Ising model on the ruby lattice: how to share the energy among clusters

The infinite ruby lattice has sites (−1,−1), (2,−1), (1,1), (3,1), (−1,2), (1,3), repeated with periods (5,0) and (0,5), with metric R² = x² + xy + y². Each site has a spin σ = ±1, and H = Σ J σᵢσⱼ, counting each pair once, with couplings labelled by symmetry class.

class | R² | example | pairs per site
1 | 3 | (2,−1) to (1,1) | 1
2 | 4 | (1,1) to (3,1) | 1
3 | 7 | (4,−1) to (1,1) | 1
4 | 9 | (−2,1) to (1,1) | 1

Bound the ground-state energy per site, E₀, for (J₁, J₂, J₃, J₄) = (6, 5, 3, 2), (3, 2, 3, 1) and (10, 2, 7, 6).

With spatial averages C = ⟨σᵢσⱼ⟩, the energy per site is E = J₁C₁ + J₂C₂ + J₃C₃ + J₄C₄. If a cluster's energy ε averages to E over its symmetry images, then E₀ ≥ min ε. Equal shares divide each coefficient by the number of such terms in the cluster. Optimized shares, from a linear program, move weight between terms that are congruent under the lattice's symmetries. Consistent marginals also allow differences of congruent products that are not in H, which average to zero too. Every bound is checked exactly on all states. The clusters need not be nested, and a site's letter also stands for its value.

sites | cluster | terms in C₁, C₂, C₃, C₄ | states up to symmetry
5 | a (2,−1), b (1,1), c (3,1), d (−1,2), e (1,3) | 2, 3, 2, 1 | 20
7 | a (2,−1), b (4,−1), c (1,1), d (3,1), e (−1,2), f (4,2), g (1,3) | 4, 4, 4, 2 | 72
9 | a (2,−1), b (4,−1), c (1,1), d (3,1), e (−1,2), f (4,2), g (1,3), k (−1,4), l (2,4) | 6, 6, 6, 3 | 104
12 | a (−1,−1), b (2,−1), c (4,−1), d (7,−1), e (1,1), f (3,1), g (−1,2), k (4,2), l (1,3), m (−1,4), o (2,4), p (−1,7) | 6, 6, 6, 9 | 752

The 5-site cluster can be checked by hand. The table below lists its states up to symmetry and a flip of all spins, with their sums of the terms in C₁, C₂, C₃, C₄, and their energies.
For (6, 5, 3, 2), equal shares for (C₁, C₂, C₃, C₄) are (3, 5/3, 3/2, 2), which gives ε₁ ≥ −20/3. Adding −ce + (1/2)(bc + be), which averages to 0, gives ε₁′ ≥ −17/3.
For (3, 2, 3, 1), equal shares are (3/2, 2/3, 3/2, 1), which gives ε₂ ≥ −14/3. Adding −ce + (1/2)(bc + be), which averages to 0, gives ε₂′ ≥ −11/3.
For (10, 2, 7, 6), equal shares are (5, 2/3, 7/2, 6), which gives ε₃ ≥ −41/3. Adding −(7/3)ce + (7/6)(bc + be), which averages to 0, gives ε₃′ ≥ −34/3.

abcde | sums of its terms | 6ε₁ | 3ε₁′ | 6ε₂ | 3ε₂′ | 6ε₃ | 3ε₃′
+++++ | 2, 3, 2, 1 | 96 | 48 | 54 | 27 | 150 | 75
++++− | 2, −1, 0, 1 | 38 | 22 | 20 | 13 | 92 | 53
+++−+ | 0, 3, 0, −1 | 18 | 9 | 6 | 3 | −24 | −12
+++−− | 0, −1, 2, −1 | −4 | 1 | 8 | 7 | 2 | 8
++−+− | 2, −1, −2, 1 | 20 | 4 | 2 | −5 | 50 | 11
++−−+ | 0, −1, −2, −1 | −40 | −17 | −28 | −11 | −82 | −34
++−−− | 0, −1, 0, −1 | −22 | −17 | −10 | −11 | −40 | −34
+−+++ | −2, −1, 2, 1 | −16 | −14 | 2 | −5 | 14 | −7
+−++− | −2, −1, 0, 1 | −34 | −14 | −16 | −5 | −28 | −7
+−−+− | −2, 3, −2, 1 | −12 | −6 | −18 | −9 | −54 | −27

For (6, 5, 3, 2), take σ = −1 only at (1,−2), (−1,−1), (1,1), (1,3), (2,4), (3,6), with periods (5,0), (−5,10) (12-site cell). Its moments (C₁, C₂, C₃, C₄) are (−1/3, −1/3, −1/3, −1/3), so E₀ ≤ −16/3. The table gives a lowest state of each cluster under equal shares, and its lower bounds. Gaps, in brackets, are relative to the ordering energy (a uniformly random configuration’s energy minus this one’s), 16/3. An entry “same” repeats the bound to its left.

sites | lowest state | equal | optimized | marginals
5 | ++−−+ | −20/3 (25%) | −17/3 (6.3%) | same
7 | +−+−−++ | −6 (13%) | −50/9 (4.2%) | −16/3
9 | ++−−+−+−+ | −16/3 | same | same
12 | +−+−+−−++−−+ | −22/3 (38%) | −16/3 | same

So E₀ = −16/3. On 5 sites equal shares pick ++−−+, which, averaged over the cluster's symmetries, gives ⟨bc⟩ = 0 but ⟨ce⟩ = −1, although these are congruent. On 7 sites optimized shares still allow ++−−−−+ (1/3), +−+−−++ (4/9) and +−−+++− (2/9), which give ⟨ag⟩ = 1/3 but ⟨cf⟩ = 7/9.

For (3, 2, 3, 1), take σ = −1 only where x ≡ 1, 3 mod 5 (6-site cell). Its moments are (−1, 1, −1, 1), so E₀ ≤ −3. Gaps, in brackets, are relative to the ordering energy, 3.

sites | lowest state | equal | optimized | marginals
5 | ++−−+ | −14/3 (56%) | −11/3 (22%) | same
7 | ++−−−−+ | −4 (33%) | −31/9 (15%) | −3
9 | +++−−−+−+ | −3 | same | same
12 | +−−+++−−+−−+ | −13/3 (44%) | −3 | same

So E₀ = −3.

For (10, 2, 7, 6), take σ = −1 only where 2x + 5y ≡ 2, 4, 8, 9 mod 10 (12-site cell). Its moments are (−1/3, 1/3, −2/3, −1/3), so E₀ ≤ −28/3. Gaps, in brackets, are relative to the ordering energy, 28/3.

sites | lowest state | equal | optimized | marginals
5 | ++−−+ | −41/3 (46%) | −34/3 (21%) | same
7 | ++−−−−+ | −13 (39%) | −31/3 (11%) | −19/2 (1.8%)
9 | +++−−−+−+ | −32/3 (14%) | −19/2 (1.8%) | same
12 | +−−+++−−+−−+ | −17 (82%) | −28/3 | same

So E₀ = −28/3. On 7 sites optimized shares still allow ++−−−−+ (1/3), +−+−−++ (4/9) and +−−+++− (2/9), which give ⟨acdg⟩ = 1/3 but ⟨cdeg⟩ = −1/9.

The linear programs for the two largest clusters took 0.05 s on 9 sites and 0.2 s on 12 sites.